Bose–Hubbard model on the square–octagon lattice at fixed chemical potential: moment bootstrap

Each site of the infinite square–octagon lattice (the 4.8.8 tiling, whose squares are joined by link bonds) holds any number of bosons, n = b†b. A site has 2 square bonds and 1 link bond.
H = −Σ_square (b_i†b_j + h.c.) − 0.1 Σ_link (b_i†b_j + h.c.) + 6 Σ n_i(n_i − 1) − 2 Σ n_i.
Bound e, the lowest energy per site over all particle numbers.

Bounds and proved ranges are rounded outwards (lower ends down, upper ends up). Gaps come from the rounded bounds.

For a first lower bound, dropping (b_i − b_j)†(b_i − b_j) ≥ 0 from every bond leaves 6n(n − 1) − 4.1n on each site. For n = 0, 1, 2, … this convex function starts 0, −4.1, 3.8, 23.7, so e ≥ −4.1.

Trial states give the upper bounds −2.1042 from a mean-field product with ⟨n⟩ = 0.88 and |⟨b⟩| = 0.52; −2.3510 from a product of clusters of 4 sites.

The bootstrap works with the moments of a large periodic lattice's ground state, which stays a ground state when averaged over the space group, complex conjugation and the global phase. Let 1 be a neighbour of site 0 across a square bond and 2 be a neighbour across a link bond, and average over the choices. Then
e = −2⟨n⟩ + 6⟨b†²b²⟩ − 2⟨b₀†b₁⟩ − 0.1⟨b₀†b₂⟩.
Minimizing this under constraints that the ground state obeys gives a lower bound. For any operators O, the matrix ⟨O†O′⟩ is positive (positivity), and ⟨[H, O]⟩ = 0 (stationarity). As no O can lower the energy, the matrix G(O, O′) = ½⟨O†[H, O′] + O′†[H, O]⟩ is positive too (stability). For example,
G(b, b) = 2⟨n⟩ − 12⟨b†²b²⟩ + 2⟨b₀†b₁⟩ + 0.1⟨b₀†b₂⟩
G(b†, b†) = −2 + 22⟨n⟩ + 12⟨b†²b²⟩ − 2⟨b₀†b₁⟩ − 0.1⟨b₀†b₂⟩
G(n, n) = 2⟨b₀†b₁⟩ + 0.1⟨b₀†b₂⟩
G(b², b²) = −8⟨b†²b²⟩ − 24⟨b†³b³⟩ + 4⟨b₀†²b₀b₁⟩ + 0.2⟨b₀†²b₀b₂⟩
G(b†b², b†b²) = −10⟨b†²b²⟩ − 34⟨b†³b³⟩ − 12⟨b†⁴b⁴⟩ + 4⟨b₀†²b₀b₁⟩ + 0.2⟨b₀†²b₀b₂⟩ + 2⟨b₀†³b₀²b₁⟩ + 0.1⟨b₀†³b₀²b₂⟩
G(b†², b†²) = 16 + 176⟨n⟩ + 152⟨b†²b²⟩ + 24⟨b†³b³⟩ − 8⟨b₀†b₁⟩ − 0.4⟨b₀†b₂⟩ − 4⟨b₀†²b₀b₁⟩ − 0.2⟨b₀†²b₀b₂⟩
G(b, b†b²) = −10⟨b†²b²⟩ − 12⟨b†³b³⟩ + 2⟨b₀†²b₀b₁⟩ + 0.1⟨b₀†²b₀b₂⟩

The first rung is positivity for the operators 1, b₀², b₀³, and b, b† and n on site 0 and its 3 neighbours. Later rungs add stationarity and stability, which grow with the moments in use, and these groups of operators with their adjoints (not counting any that the first rung has):
hops (6 operators): b_i†b_j, n_j on bonds at site 0
far (48 operators): b within four steps
two-step (16 operators): b_i†b_k for two-step paths that contain site 0
cubics (32 operators): b_i, n_i b_i, n_i b_j, b_i†b_j² on the hops' bonds
pairs (13 operators): b_i², b_i b_j there
quartics (19 operators): b_i†²b_i², b_i†²b_i b_j, n_i n_j there
integers: ⟨O†(n₀ − m)(n₀ − m − 1)O′⟩ is positive, for m = 0…3 and O of degree 2 or less
Each dual certificate is checked in interval arithmetic. Its residual is controlled by a priori bounds ⟨b†ᵏbᵏ⟩ ≤ 1.4, 0.46, 0.16, 0.073, … for k = 1, 2, …, which follow from G(bᵏ, bᵏ) ≥ 0.

Each row keeps the earlier constraints. Where there was a choice, the first column shows the gap that each candidate would leave, and the best was taken. Gaps to −2.3510 are relative to the size of the best trial state's hopping energy, which is 0.727.
gap if added | added | moments | largest matrix | e ≥ | gap | seconds (other candidates excluded)
– | first rung | 11 | 5 | −4.1001 | 241% | 0.02
– | stationarity and stability | 20 | 5 | −4.1001 | 241% | 0.03
hops 72%, far 241%, two-step 173%, cubics 23%, pairs 241%, quartics 241%, integers 240%* | cubics | 78 | 20 | −2.5152 | 23% | 0.04
hops 22%, far 16%, two-step 22%, pairs 17%, quartics 22%, integers 14% | integers | 118 | 20 | −2.4551 | 14% | 0.08
hops 14%, far 7.6%, two-step 14%, pairs 14%, quartics 14% | far | 330 | 44 | −2.4062 | 7.6% | 0.5
hops 7.5%, two-step 7.3%, pairs 6.7%, quartics 7.3% | pairs | 361 | 44 | −2.3998 | 6.7% | 0.7
hops 6.7%, two-step 6.7%, quartics 6.5% | quartics | 395 | 44 | −2.3984 | 6.5% | 0.7
hops 5.8%, two-step 6.2% | hops | 1101 | 44 | −2.3929 | 5.8% | 4
– | two-step | 1110 | 46 | −2.3843 | 4.6% | 4
The last rung has 171 stationarity equations. Its gap is 30% without stability, 6.7% without quartics, 6.2% without hops, 6.1% without cubics, 5.8% without two-step, 5.7% without far, 5.5% without integers, 5.0% without stationarity and still 4.6% without pairs. An asterisk means that the solver stalled short of the optimum, and the entry is the best that was certified with those constraints or some of them.

Some optimal moments of the first and last rungs follow. They are uncertified, and quantities at an optimum use their unrounded values. Extremizing a moment on the last rung, with the energy held below the best trial state's, proves a range for it. A dash marks a first-rung moment that isn't in e, or a range that wasn't calculated.
moment | first rung | last rung | proved range
⟨n⟩ | 1.00 | 0.96 | 0.85 to 1.01
⟨b†²b²⟩ | 0.000 | 0.061 | 0.047 to 0.071
⟨b₀†b₁⟩ | 1.00 | 0.40 | 0.34 to 0.46
⟨b₀†b₂⟩ | 1.000 | 0.172 | –
⟨n₀n₁⟩ | – | 0.896 | –
⟨b†³b³⟩ | – | 0.001 | –
At the last optimum, G(b, b†b²)² ≤ G(b, b) G(b†b², b†b²) reads 0.242² ≤ 2.02 × 0.128. The bounds leave open whether the density is exactly 1. Maximizing e under the same constraints, with no trial state, gives e ≤ −2.1633. In all, −2.3843 ≤ e ≤ −2.3510. Fitted to the last rung's moments, the operator A ≈ b₀ + 8.99n₀b₀ − 1.2 Σ_square b_j − 0.47 Σ_link b_j − 0.31n₀ Σ_square b_j + 0.31n₀ Σ_link b_j − 0.87 Σ_square n_j b_j − 0.2 Σ_link n_j b_j has ⟨A†A⟩ = 0.038 before rounding, against 0.96 for its first term alone, so its square is a nearly tight constraint.

With stationarity, stability, cubics, integers and far added, at other chemical potentials:
coefficient of Σ n | e ≥ | trial state's e | ⟨n⟩
1 | −0.340 | −0.279 | 0.26 to 0.56
−5 | −5.397 | −5.351 | 0.983 to 1.037
−8 | −8.55 | −8.35 | 0.99 to 1.36